Positive operators on three qubits: is AB + BA ≥ 0?

X, Y, Z are Pauli matrices, and a string is a product of them. Show that A and B are nonnegative, and decide whether AB + BA ≥ 0, as it would be for numbers.
  (a) A = 7 + X₂ + 2Z₁X₃ + 4Z₂X₃; B = 6 + X₂ + 3Z₂ + 4X₂Z₃
  (b) A = 6 + 3X₂ + 2Z₁X₃ − 2Z₂X₃; B = 4 − 2X₂ − Z₂ − X₂Z₃
  (c) A = 9 + X₂ + 4Z₁X₃ − 4Z₂X₃; B = 8 + 4X₂ − Z₂ + 3X₂Z₃
  (d) A = 6 + X₂ + Z₁X₃ − 4Z₂X₃; B = 7 − 2X₂ + 2Z₂ + 4X₂Z₃

Bounds are rounded outwards (lower ones down, upper ones up).

(a) A sum Σ aP of mutually anticommuting strings squares to Σ a², so it is at least −√(Σ a²). Splitting the terms into such groups,
  X₂ + 4Z₂X₃ ≥ −√(1 + 16) = −√17
  2Z₁X₃ ≥ −2
and A ≥ 5 − √17 ≥ 0.87. Likewise
  3Z₂ + 4X₂Z₃ ≥ −√(9 + 16) = −5
  X₂ ≥ −1
and B ≥ 0. If A and B commuted, that would settle it. But AB − BA = −6iY₂ − 16iZ₁X₂Y₃ + 8iY₂X₃.

Anticommuting pairs drop out of the symmetric product: AB + BA = 86 + 8Z₃ + 26X₂ + 4Z₁X₂X₃ + 12Z₁Z₂X₃ + 24Z₁X₃ + 24X₃ + 32Y₂Y₃ + 48Z₂X₃ + 42Z₂ + 56X₂Z₃. The question is whether M = AB + BA = 86 + 2H is nonnegative, where H = 4Z₃ + 13X₂ + 2Z₁X₂X₃ + 6Z₁Z₂X₃ + 12Z₁X₃ + 12X₃ + 16Y₂Y₃ + 24Z₂X₃ + 21Z₂ + 28X₂Z₃.

Take the state (unnormalized, with Z = 1 on ↑):
  2|↑↑↑⟩ − |↑↑↓⟩ − 2|↑↓↑⟩ on sites 1, 2 and 3, with ⟨X₂⟩ = ⟨X₂Z₃⟩ = −8/9, ⟨Z₂⟩ = 1/9, ⟨X₃⟩ = ⟨Z₁X₃⟩ = ⟨Z₂X₃⟩ = ⟨Z₁Z₂X₃⟩ = −4/9, ⟨Z₃⟩ = 7/9, ⟨Y₂Y₃⟩ = ⟨Z₁X₂X₃⟩ = 4/9
This gives ⟨H⟩ = 4·(7/9) + 13·(−8/9) + 2·(4/9) + 6·(−4/9) + 12·(−4/9) + 12·(−4/9) + 16·(4/9) + 24·(−4/9) + 21·(1/9) + 28·(−8/9) = −47. Then ⟨M⟩ = 86 + 2·(−47) = −8, so the inequality is false. M's least eigenvalue (uncertified) is about −8.247.

(b) Grouping the terms,
  3X₂ − 2Z₂X₃ ≥ −√(9 + 4) = −√13
  2Z₁X₃ ≥ −2
and A ≥ 4 − √13 ≥ 0.39. Likewise
  −2X₂ − Z₂ ≥ −√(4 + 1) = −√5
  −X₂Z₃ ≥ −1
and B ≥ 3 − √5 ≥ 0.76. But AB − BA = 6iY₂ + 4iZ₁X₂Y₃ + 8iY₂X₃.

Now AB + BA = 36 − 6Z₃ − 8Z₁X₂X₃ − 4Z₁Z₂X₃ + 16Z₁X₃ + 4X₃ + 4Y₂Y₃ − 16Z₂X₃ − 12Z₂ − 12X₂Z₃. The question is whether M = AB + BA = 36 + 2H is nonnegative, where H = −3Z₃ − 4Z₁X₂X₃ − 2Z₁Z₂X₃ + 8Z₁X₃ + 2X₃ + 2Y₂Y₃ − 8Z₂X₃ − 6Z₂ − 6X₂Z₃.

Take the state:
  5|↓↑↑⟩ + 4|↓↑↓⟩ − |↓↓↓⟩ on sites 1, 2 and 3, with ⟨Z₂⟩ = ⟨X₃⟩ = ⟨Z₂X₃⟩ = 20/21, ⟨Z₃⟩ = ⟨X₂Z₃⟩ = 4/21, ⟨Z₁X₃⟩ = ⟨Z₁Z₂X₃⟩ = −20/21, ⟨Y₂Y₃⟩ = ⟨Z₁X₂X₃⟩ = 5/21
This gives ⟨H⟩ = −3·(4/21) − 4·(5/21) − 2·(−20/21) + 8·(−20/21) + 2·(20/21) + 2·(5/21) − 8·(20/21) − 6·(20/21) − 6·(4/21) = −58/3 ≤ −19.3333. Then ⟨M⟩ = 36 + 2·(−58/3) = −8/3 ≤ −2.6666, so the inequality is false. M's least eigenvalue is about −2.796.

(c) Grouping the terms,
  X₂ − 4Z₂X₃ ≥ −√(1 + 16) = −√17
  4Z₁X₃ ≥ −4
and A ≥ 5 − √17 ≥ 0.87. Likewise
  4X₂ − Z₂ ≥ −√(16 + 1) = −√17
  3X₂Z₃ ≥ −3
and B ≥ 5 − √17 ≥ 0.87. But AB − BA = 2iY₂ − 24iZ₁X₂Y₃ − 32iY₂X₃.

Now AB + BA = 152 + 6Z₃ + 88X₂ + 32Z₁X₂X₃ − 8Z₁Z₂X₃ + 64Z₁X₃ + 8X₃ − 24Y₂Y₃ − 64Z₂X₃ − 18Z₂ + 54X₂Z₃. The question is whether M = AB + BA = 152 + 2H is nonnegative, where H = 3Z₃ + 44X₂ + 16Z₁X₂X₃ − 4Z₁Z₂X₃ + 32Z₁X₃ + 4X₃ − 12Y₂Y₃ − 32Z₂X₃ − 9Z₂ + 27X₂Z₃.

Take the state:
  5|↑↑↑⟩ − |↑↑↓⟩ − 7|↑↓↑⟩ + 4|↑↓↓⟩ on sites 1, 2 and 3, with ⟨X₂⟩ = −6/7, ⟨Z₂⟩ = −3/7, ⟨X₃⟩ = ⟨Z₁X₃⟩ = −66/91, ⟨Z₃⟩ = 57/91, ⟨X₂Z₃⟩ = −62/91, ⟨Y₂Y₃⟩ = −2/7, ⟨Z₂X₃⟩ = ⟨Z₁Z₂X₃⟩ = 46/91, ⟨Z₁X₂X₃⟩ = 54/91
This gives ⟨H⟩ = 3·(57/91) + 44·(−6/7) + 16·(54/91) − 4·(46/91) + 32·(−66/91) + 4·(−66/91) − 12·(−2/7) − 32·(46/91) − 9·(−3/7) + 27·(−62/91) = −7440/91 ≤ −81.7582. Then ⟨M⟩ = 152 + 2·(−7440/91) = −1048/91 ≤ −11.5164, so the inequality is false. M's least eigenvalue is about −11.925.

(d) Grouping the terms,
  X₂ − 4Z₂X₃ ≥ −√(1 + 16) = −√17
  Z₁X₃ ≥ −1
and A ≥ 5 − √17 ≥ 0.87. Likewise
  2Z₂ + 4X₂Z₃ ≥ −√(4 + 16) = −2√5
  −2X₂ ≥ −2
and B ≥ 5 − 2√5 ≥ 0.52. But AB − BA = −4iY₂ − 8iZ₁X₂Y₃ + 16iY₂X₃.

Now AB + BA = 80 + 8Z₃ − 10X₂ − 4Z₁X₂X₃ + 4Z₁Z₂X₃ + 14Z₁X₃ − 16X₃ − 32Y₂Y₃ − 56Z₂X₃ + 24Z₂ + 48X₂Z₃. The question is whether M = AB + BA = 80 + 2H is nonnegative, where H = 4Z₃ − 5X₂ − 2Z₁X₂X₃ + 2Z₁Z₂X₃ + 7Z₁X₃ − 8X₃ − 16Y₂Y₃ − 28Z₂X₃ + 12Z₂ + 24X₂Z₃.

Take the state:
  |↑↑↑⟩ + 3|↑↑↓⟩ − 4|↑↓↑⟩ + 7|↑↓↓⟩ on sites 1, 2 and 3, with ⟨X₂⟩ = 34/75, ⟨Z₂⟩ = −11/15, ⟨X₃⟩ = ⟨Z₁X₃⟩ = ⟨X₂Z₃⟩ = −2/3, ⟨Z₃⟩ = −41/75, ⟨Y₂Y₃⟩ = −38/75, ⟨Z₂X₃⟩ = ⟨Z₁Z₂X₃⟩ = 62/75, ⟨Z₁X₂X₃⟩ = −2/15
This gives ⟨H⟩ = 4·(−41/75) − 5·(34/75) − 2·(−2/15) + 2·(62/75) + 7·(−2/3) − 8·(−2/3) − 16·(−38/75) − 28·(62/75) + 12·(−11/15) + 24·(−2/3) = −3128/75 ≤ −41.7066. Then ⟨M⟩ = 80 + 2·(−3128/75) = −256/75 ≤ −3.4133, so the inequality is false. M's least eigenvalue is about −3.487.